Is there a bond in the 6hδ state of BH⁵⁺?

An electron in ℝ³ has H = −½Δ − 5/r_A − 1/r_B in atomic units, with A and B fixed R apart. In ξ = (r_A+r_B)/R and η = (r_B−r_A)/R, the level that becomes 6h in the united atom, 6hδ, has axial angular momentum m = 2, no node in ξ and 3 nodes in η. With its energy E(R), does W = E + 5/R have a well, or dip under its limit at infinite R?

Bounds are rounded outwards (lower ones down, upper ones up), with distances after "good to" rounded up. The percentage and the limit on t come from the printed numbers, and are rounded down.

3dδ, 4fδ, 5gδ and 6hδ never cross, so at large R they end at −25/18 (n = 3 on A), −25/32 (n = 4 on A), −1/2 (n = 5 on A) and −25/72 (n = 6 on A), 6hδ with parabolic numbers n₁ = 0, n₂ = 3. There W ≈ −25/72 + 4/R − 27/(5R²) − 342/(25R³) (uncertified), which repels at long range through the charges 1 and 4 of the fragments.

With E = −2p²/R², 2r_Ar_B(H−E) is the sum of X = −∂(ξ²−1)∂ + 4/(ξ²−1) + p²(ξ²−1) − 6Rξ on ξ > 1 and Y = −∂(1−η²)∂ + 4/(1−η²) + p²(1−η²) − 4Rη on |η| < 1. X's lowest eigenvalue α and Y's fourth β grow with p and cancel at the level, so 6hδ lies above a trial energy exactly when α + β > 0 there. On Laguerre and Legendre series, X and Y are diagonal plus a sum of squares. Dropping the squares beyond a cut gives exact floors under α and β, and zeroing the coefficients beyond it gives ceilings. At R = 14, cuts at N Laguerre and L Legendre terms give:
N | L | W ≥ | W ≤ | above −25/72?
2 | 5 | −0.661 | −0.005 | undecided
2 | 7 | −0.289 | −0.056 | yes
2 | 9 | −0.134 | −0.083 | yes
3 | 11 | −0.096 | −0.090 | yes
3 | 13 | −0.092 | −0.091 | yes

By the virial theorem the product RE falls as R grows, with slope −⟨−½Δ⟩. So a floor under E at R keeps W ≥ −25/72 inwards as far as (RE + 5)/(−25/72). From R = 100:
E(100) ≥ −0.358, so RW ≥ 100×(−0.358) + 5 = −30.8, good to 89.
E(89) ≥ −0.36, so RW ≥ 89×(−0.36) + 5 = −27.04, good to 78.
E(78) ≥ −0.361, so RW ≥ 78×(−0.361) + 5 = −23.158, good to 67.
E(67) ≥ −0.364, so RW ≥ 67×(−0.364) + 5 = −19.388, good to 56.
E(56) ≥ −0.367, so RW ≥ 56×(−0.367) + 5 = −15.552, good to 45.
E(45) ≥ −0.373, so RW ≥ 45×(−0.373) + 5 = −11.785, good to 34.
E(34) ≥ −0.382, so RW ≥ 34×(−0.382) + 5 = −7.988, good to 24.
E(24) ≥ −0.4, so RW ≥ 24×(−0.4) + 5 = −4.6, good to 14.
E(14) ≥ −0.449, so RW ≥ 14×(−0.449) + 5 = −1.286, good to 4.
E(4) ≥ −0.511, so RW ≥ 4×(−0.511) + 5 = 2.956, which isn't negative.
These 10 steps (80 ms) prove W ≥ −25/72 for all R ≤ 100. They exclude neither a well above −25/72 nor one beyond 100. The 4/R alone would allow steps of 4/(25/72) ≈ 11.5; the first is 11, and the shortest but the last 10.

At R = 14, E ≤ −0.4484 lies at least 0.101 under −25/72, which is at least 28.2% of the repulsion 5/14. Multiplying both charges by t and dividing R by t multiplies E by t² and the repulsion by t³, so 6hδ would dip under its limit for t < 0.282.